Two fermions and an impurity in a one-dimensional trap

Two identical fermions A of mass 6 and an atom B of mass 1 move on a continuous line, each in a harmonic trap with ħ = ω = 1. Pairs repel by gδ(x − x′), with g(AB) = 10. E is the lowest level of even parity of the internal motion, without the centre of mass's ½.

Bounds are rounded outwards (lower ones down, upper ones up). Gaps come from the printed numbers.

In mass-scaled coordinates this is a plane oscillator, where a pair of reduced mass μ makes a δ line of strength γ = g√μ: 10√(6/7) = 9.2582 for AB. Each ordering fills a wedge of angle φ, with cos²φ = 3 × (6/7)/6² = 1/14 (74.50°) for AAB and cos²φ = (6/7) × (6/7)/1² = 36/49 (31.00°) for ABA. Free levels are 3, 5, 5, 7, 7, 7, 9, 9, …, and hard cores on all three pairs give 1 + 180°/74.50° in AAB, so 3 ≤ E ≤ 3.417.

In the free state with (1, 1) quanta along and across AA, √π V = 2 × 9.2582 × 39/196 ≈ 3.684, so first order estimates 3 + 3.684/√π = 5.078, beyond even the hard-core value.

Weinstein weakens each line by letting it act on only n Hermite modes. With G their free resolvent, each negative eigenvalue of 1/γ + G(ε) is a level lifted above ε. Take ε = 3.2 and the mode exp(−x²/2), which leaves 2.7 for the motion across. On one line G = Γ(−1.1)/2Γ(−0.6) = −1.3139. Between lines √π G = Σⱼ C(2j, j) 4⁻ʲ cos²ʲφ/(2j + 1 − ε):
AB and the other AB: −1/2.2 − (18/49)/0.2 + (486/2401)/1.8 + 0.124/3.8 + 0.0797/5.8 + …, so the whole series gives G = −1.1943.
On the normalized difference of the AB modes, 1/γ + G = 0.1080 − 1.3139 + 1.1943 ≈ −0.012. Of one free level under 3.2, none can stay, so E ≥ 3.2. At 3.25, 0.066 lifts zero of one, too few.

Rayleigh–Ritz with polynomials in each wedge's polar coordinates gives upper bounds. Gaps are relative to the shift from 3, about 0.350.
n | trial functions | lower | upper | gap | time
1 | hard cores | 3.20 | 3.42 | 63% | 40 ms
2 | 10 | 3.347 | 3.374 | 7.7% | 50 ms
4 | 36 | 3.35024 | 3.35048 | 0.069% | 60 ms
8 | 78 | 3.350410 | 3.350431 | 0.0060% | 0.10 s
16 | 170 | 3.3504266 | 3.3504289 | 0.00066% | 0.22 s
32 | 272 | 3.35042854 | 3.35042884 | 8.6×10⁻⁵% | 0.62 s
So 3.35042854 ≤ E ≤ 3.35042884.

The same methods enclose the other low levels of this symmetry.
level | free | bounds (lower at n = 8) | all cores hard
second | 5 | [5.338578, 5.338658] | 3 + 180°/74.50° ≈ 5.416 in AAB
third | 5 | [5.739034, 5.739035] | 1 + 360°/74.50° ≈ 5.832 in AAB
fourth | 7 | [7.32889, 7.32913] | 5 + 180°/74.50° ≈ 7.416 in AAB
fifth | 7 | [7.727555, 7.727558] | 3 + 360°/74.50° ≈ 7.832 in AAB
sixth | 7 | [8.126399, 8.126492] | 1 + 540°/74.50° ≈ 8.248 in AAB

Scaling all couplings:
g(AB) | lower at n = 16 | upper
1 | 3.1411760 | 3.1411761
5 | 3.3019657 | 3.3019668
20 | 3.3806184 | 3.3806221
100 | 3.4085480 | 3.4085527